A one-dimensional cluster A₂BC with contact forces

The real line holds two bosons A of mass 3, one particle B of mass 5 and a fixed centre C. H = Σpᵢ²/2mᵢ + Σgᵢⱼδ(xᵢ − xⱼ) over six pairs (ħ = 1), where g(AA) = −4, g(AB) = 1, g(AC) = −2 and g(BC) = −2. Is A₂BC stable, and where is the bottom E of its spectrum?

Decimal bounds, including those on the margin of stability, are rounded outwards (lower ones down, upper ones up). Percentages come from the printed bounds.

A pair of reduced mass μ has the cusp exp(−κ|x|), with κ = −μg: κ(AA) = 4 × 3/2 = 6, κ(AB) = −1 × 15/8 = −15/8, κ(AC) = 2 × 3 = 6 and κ(BC) = 2 × 5 = 10. So A₂ is bound at −½ × 6 × 4 = −12, AC is bound at −½ × 6 × 2 = −6 and BC is bound at −½ × 10 × 2 = −10.

Share each particle's kinetic energy equally among its attractive pairs (two for A, one for B), which then have reduced masses μ(AA) = 3, μ(AC) = 6 and μ(BC) = 5. Dropping the AB repulsion leaves E ≥ −Σμg²/2 = −58.

Barta: E is at least the least Hψ/ψ of any positive ψ. The product ψ of the six cusps cancels every δ, and decays in each gap at the rate a = Σκ of the pairs spanning it. With vᵢ = −∂ᵢ ln ψ/mᵢ, the six orderings up to reflection have
ordering | a | v | Hψ/ψ = −Σ½mv² | probability
AABC | 81/8, 33/4, 22 | −27/8, 5/8, −11/4, 0 | −2187/128 − 75/128 − 605/32 = −2341/64 | 0.1261
AACB | 81/8, 33/4, 25/4 | −27/8, 5/8, 0, 5/4 | −2187/128 − 75/128 − 125/32 = −1381/64 | 0.4440
ABAC | 81/8, 161/8, 22 | −27/8, −2, −5/8, 0 | −2187/128 − 10 − 75/128 = −1771/64 | 0.0517
ABCA | 81/8, 161/8, 81/8 | −27/8, −2, 0, 27/8 | −2187/128 − 10 − 2187/128 = −2827/64 | 0.1124
ACAB | 81/8, 161/8, 25/4 | −27/8, 0, 37/8, 5/4 | −2187/128 − 4107/128 − 125/32 = −3397/64 | 0.1820
BAAC | 25/4, 161/8, 22 | −5/4, −37/8, −5/8, 0 | −125/32 − 4107/128 − 75/128 = −2341/64 | 0.0838
The least value, in ACAB, proves E ≥ −3397/64 ≥ −53.0782. The probabilities go as 1/Πa, and averaging with their unrounded values gives E ≤ −33.3139.

The v need not be a gradient. Squaring ∂ᵢ + mᵢvᵢ proves E ≥ −max Σ½mv² whenever the separation speeds of two neighbours, before and after their exchange, add up to at least −2g: 8 for AA, −2 for AB, 4 for AC and 4 for BC. The centre C keeps v = 0. The optimum rounds to this, with v reversed and negated in mirror images.
ordering | v | Σ½mv²
AABC | −3.6, 0.4, −2.53, 0 | 35.68225
AACB | −4.47, −0.47, 0, 1.47 | 35.70495
ABAC | −4.04, −1.96, −1.03, 0 | 35.67775
ABCA | −2.88, −2, 0, 2.97 | 35.67295
ACAB | −3.26, 0, 3.53, 0.65 | 35.689
BAAC | −0.66, −4.74, −0.74, 0 | 35.6118
In ACAB, for instance, AC has 3.26 + 0.74 = 4 with CAAB, CA has 3.53 + 0.47 = 4 with AACB and AB has −2.88 + 0.88 = −2 with ACBA. Hence E ≥ −35.70495.

For an upper bound, let the rate in a gap depend freely on the two groups that it separates: a = 10.8 for A–ABC, 6.3 for B–A₂C, 22.1 for C–A₂B, 11.3 for A₂–BC and 19 for AB–AC.
ordering | probability | v | Σ½mv² | contacts Σga
AABC | 0.1061 | −3.6, −1/6, −2.16, 0 | 31.15 | −43.2 + 11.3 − 44.2 = −76.1
AACB | 0.3722 | −3.6, −1/6, 0, 1.26 | 23.45 | −43.2 − 22.6 − 12.6 = −78.4
ABAC | 0.0631 | −3.6, −1.64, −31/30, 0 | 27.77 | 10.8 + 19 − 44.2 = −14.4
ABCA | 0.1291 | −3.6, −1.64, 0, 3.6 | 45.60 | 10.8 − 38 − 21.6 = −48.8
ACAB | 0.2213 | −3.6, 0, 127/30, 1.26 | 50.29 | −21.6 − 38 + 6.3 = −53.3
BAAC | 0.1082 | −1.26, −127/30, −31/30, 0 | 32.45 | 6.3 − 76 − 44.2 = −113.9
The unrounded entries give E ≤ −34.2656, and sums of 3, 8 and 24 such functions, with identical particles told apart and then symmetrized, give −34.4639, −34.7581 and −34.9007 (1.1 s).

Against E ≤ −34.9007, relative gaps are 66% for shared kinetic energy, 52% for Barta and 2.2% for the unrounded v, whose bound is −35.6789 (20 ms). Dropping the AB repulsion lowers that to −43.282. Uncertified, the optimum's multipliers (and the trial state) give probability 0.288 (0.333) to AACB, 0.307 (0.254) to ACAB and 0.116 (0.134) to ABCA, the trial state's three likeliest orderings, while ⟨δ⟩ is 7.55 (7.37) for AA, 2.42 (2.92) for AB, 8.30 (8.15) for AC and 6.39 (6.74) for BC.

The same bound on the fragments gives thresholds of at least −33.3334 for B + A₂C, −22 for A₂ + BC, at least −12.9701 for A + ABC, at least −12.0001 for C + A₂B and −6 for AB + AC. So A₂BC is stable, by at least 1.5673, or about 4.5% of |E|.